Closed-form bounds for a 15-site piece of the square lattice in the Hubbard model

The sites, with one orbital each, lie on a square grid:

 1   2           3
 4   5   6   7   8
 9  10      11  12
    13  14  15

The 18 nearest-neighbour bonds are 1–2, 4–5–6–7–8, 9–10, 11–12, 13–14–15, 1–4, 2–5, 3–8, 4–9, 5–10, 7–11, 8–12, 10–13 and 11–15. The Hamiltonian is H = −t Σ hᵢⱼ + U Σ nᵢ↑nᵢ↓, where hᵢⱼ = Σσ (c†ᵢσ cⱼσ + h.c.) hops along a bond. Here t = 1 and U = 2, so energies are in units of t.

We bracket E₀, the lowest energy of this finite lattice model with 15 electrons, from the bond graph and its spectrum. Working figures are rounded, while bounds come from interval arithmetic.

Bounds are rounded outwards (lower ones down, upper ones up), and working figures to the nearest. Gaps and percentages come from the printed bounds, and a percentage after “at least” is rounded down.

The graph is bipartite, with the eight sites 1, 3, 5, 7, 9, 12, 13 and 15 on one sublattice and seven on the other, so by Lieb's theorem the ground state has spin 1/2. Its adjacency matrix A has one zero eigenvalue, and the others are ±x, where y = x² solves y⁷ − 18y⁶ + 118y⁵ − 353y⁴ + 510y³ − 349y² + 97y − 6 = 0. So x = 2.64512, 2.31166, 1.65444, 1.14369, 1, 0.72784 and 0.29088. Dropping the repulsion gives E₀ ≥ −2Σx ≥ −19.548.

At half filling the repulsion equals Σ(nᵢ − 1)². Give each site all of its repulsion and half of each hop. Its d neighbours act as one orbital with hopping √d/2, so that star's lowest energy is 0.5 − √(0.25 + d). With one of degree 1, eight of degree 2, five of degree 3 and one of degree 4, E₀ ≥ −0.6181 − 8×1.0000 − 5×1.3028 − 1.5616 = −16.6937.

Langer and Mattis's bound splits H − 7.5 by spin, into two copies of Tσ + 0.5Σsᵢ(nᵢσ − ½), where Tσ is one spin's hopping and sᵢ = 2nᵢ,−σ − 1 = ±1 is conserved. With s the diagonal matrix of those signs, each is at least −½tr√(A² + 0.25 − 0.5(As + sA)). Changing sign on one sublattice reverses only the last term, so by concavity it can be dropped:
E₀ ≥ 7.5 − tr√(A² + 0.25) ≈ 7.5 − 2(2.6920 + 2.3651 + 1.7283 + 1.2482 + 1.1180 + 0.8830 + 0.5785) − 0.5 = −14.2262, and the certified bound is E₀ ≥ −14.227.

For upper bounds, let the two spins fill the negative levels of −A with opposite staggered potentials ±Δ. At Δ = 0.4, with ω = √(x² + Δ²), each eigenvalue ±x contributes −x²/ω to the hopping energy and Δ/ω to the total staggered moment.

x | eigenvalues | ω | x²/ω | Δ/ω
2.64512 | 2 | 2.6752 | 2.6154 | 0.1495
2.31166 | 2 | 2.3460 | 2.2778 | 0.1705
1.65444 | 2 | 1.7021 | 1.6081 | 0.2350
1.14369 | 2 | 1.2116 | 1.0796 | 0.3301
1.00000 | 2 | 1.0770 | 0.9285 | 0.3714
0.72784 | 2 | 0.8305 | 0.6379 | 0.4816
0.29088 | 2 | 0.4946 | 0.1711 | 0.8087
0.00000 | 1 | 0.4000 | 0.0000 | 1.0000

The hopping energy is −18.6368, and the moment per site is m = 0.40624. Each site's double occupancy is (1 − mᵢ²)/4, and uneven moments only lower the total, so this spin-density wave's repulsion is at most 7.5(1 − m²) ≈ 6.2623, and E₀ ≤ −12.374. A self-consistent unrestricted determinant reaches −12.408, with |n↑ − n↓| = 0.59 (3), 0.55 (12), 0.46 (2), 0.45 (1), 0.43 (7), 0.41 (4, 13, 15), 0.40 (9), 0.37 (5, 6, 14), 0.35 (11), 0.33 (10) and 0.31 (8) on the sites in brackets.

A product of singlets puts the two-electron ground state on 2–5, 3–8, 4–9, 6–7, 10–13, 11–12 and 14–15 (1 − √5 = −1.2361 each), and leaves one electron on site 1. The other 11 bonds average to zero, so E₀ ≤ −8.652.

With the unrestricted determinant, −14.227 ≤ E₀ ≤ −12.408, a gap of 15% of that state's binding energy from separate sites. A matrix-product state of bond dimension 200 reaches −13.264, so at least 47% of that gap is on the upper side. Redoing the closed-form constructions at other U gives:

U | E₀ ≥ | ≤ spin-density wave | ≤ product of singlets | gap to the best of these
0.5 | −17.922 | −17.680 | −12.358 | 1.4%
1 | −16.520 | −15.831 | −10.930 | 4.4%
4 | −10.983 | −7.892 | −5.798 | 39%
8 | −7.316 | −4.335 | −3.304 | 69%
16 | −4.208 | −2.228 | −1.723 | 89%